Ground state of 23 particles with the inverse-cube repulsion 1/r³ in a 2D harmonic trap

23 identical classical particles move in 2 dimensions, each with the energy U = ρ²/2 at distance ρ from the centre. Each of the 253 pairs adds v = 1/r³, with r the straight-line distance. Enclose the lowest energy E₀ over all configurations.

Bounds are rounded outwards (lower ones down, upper ones up). Gaps come from the printed bounds, and shares of the gap are rounded so that they add up.

The tangent in r² at r = 2.34 gives v ≥ 0.19511 − 0.021381r² (rounded outwards). As Σ_pairs r² ≤ 23 Σρ², each particle is left with U − 0.491763ρ² ≥ 0, and E₀ ≥ 49.3. A regular 23-gon at ρ = 2.83 has the distances 0.771, 1.527, 2.255, 2.941, 3.572, 4.137, 4.624, 5.025, 5.333, 5.542, 5.647. Unrounded, they give v = 2.184, 0.2808, 0.08721, 0.03932, 0.02194, 0.01413, 0.01011, 0.007879, 0.006592, 0.005876, 0.005554, with U = 4.00445, so E₀ ≤ 153.4.

The best of 600 numerical descents (no symmetry), with its particles grouped by ρ, and with distances and energies from the unrounded positions:
particles | ρ | azimuths φ (°) | nearest r | ΣU | Σv within
3 | 0.63 to 0.64 | 27 145 268 | 1.08 to 1.09 | 0.61 | 2.26
8 | 1.4 to 1.71 | 29 76 120 164 207 250 297 341 | 1.08 to 1.17 | 10.16 | 5.48
12 | 2.56 to 2.88 | 0 29 58 89 118 147 182 211 239 272 301 330 | 1.17 to 1.28 | 43.58 | 5.48
Pairs between rows add 8.46 (1 with 2), 2.11 (1 with 3), 12.44 (2 with 3). The total, verified and rounded up, gives E₀ ≤ 90.58.

Let K(x, x′) = Σ_m K_m(ρ, ρ′) cos m(φ − φ′). If each K_m is a positive semidefinite form in a few functions of ρ, then Σ_ij K, with i = j included, is a sum of squares. Subtracting it and sharing the one-body terms among the pairs gives E₀ ≥ 253 min [v − 2K(x, x′) + W(x) + W(x′)] with W = [U − K(x, x)]/22. With functions adapted to the trial configuration above, a semidefinite program picks K at sampled positions, and the minimum is then bounded rigorously on small cells, and far out by the growth of U. Its dual, the relaxed optimum, is a pair distribution that no configuration need have. The table gives its (uncertified) particle count and mean ρ in zones cut midway between the rows above. Gaps are relative to 23a|v′(a)| = 43.1, with a = 1.17 the median nearest distance.
functions for m = 0, 1, … | relaxed optimum | lower bound | gap | seconds
3 2 1 1 1 | 0.56 at 0.79, 18.57 at 1.45, 3.87 at 2.85 | 65.1 | 59% | 6.6
4 3 2 2 2 1 1 | 3.36 at 0.83, 9.77 at 1.57, 9.87 at 2.47 | 79.0 | 27% | 6.5
6 4 4 3 3 3 2 2 1 1 1 | 2.31 at 0.58, 8.56 at 1.47, 12.13 at 2.6 | 87.81 | 6.4% | 9.9
8 6 6 5 5 4 4 4 3 3 2 2 2 1 1 1 | 3.17 at 0.67, 7.91 at 1.61, 11.92 at 2.68 | 89.97 | 1.4% | 14
10 9 8 8 7 7 6 6 5 5 4 4 4 3 3 3 2 2 2 1 1 1 | 2.83 at 0.63, 8.18 at 1.58, 11.99 at 2.68 | 90.17 | 0.95% | 41

A harmonic costs nothing on a thin ring where its own sum vanishes. On the trial's largest row, the unrounded angles give Σ_ij cos m(φ − φ′) = 0.03, 0.01, 0.07, 0.18, 0.01, 0.01, 0.04, 0.71, 0.42, 0.13, 2.29, 131.18, 5.15, 0.62 for m = 1 to 14. Of the best kernel's gap of 0.41 (with shares from unrounded values), 19% is the trial's Σ_ij K, led by m = 4 (4%). Passing from sampled positions to whole cells loses 43%, and the rest is pairs above the minimum.

The number n of particles with ρ < 1 is 3 in the trial and 2.80 in the best kernel's relaxed optimum. Adding up the table's zones by their means would give 2.83, but the cut runs through a zone. Once n is fixed, pairs with two, one or no particles there can have separate minima. For n = 3 a new kernel gives 3 × 0.36034 + 60 × 0.35645 + 190 × 0.3566 ≥ 90.22. One more kernel is made for n = 0 to 2 together and one for n = 4 to 23 together (145 s in all), and each n takes the best bound from any kernel, the earlier ones included:
n | E, at least
0 | 90.42
1 | 90.38
2 | 90.28
3 | 90.22
4 | 90.31
5 | 90.50
6 to 23 | 90.70
Bounds above 90.58 rule out all but n = 0 to 5 for a ground state. In all, 90.22 ≤ E₀ ≤ 90.58, a gap of 0.84% against the tangent's 96%.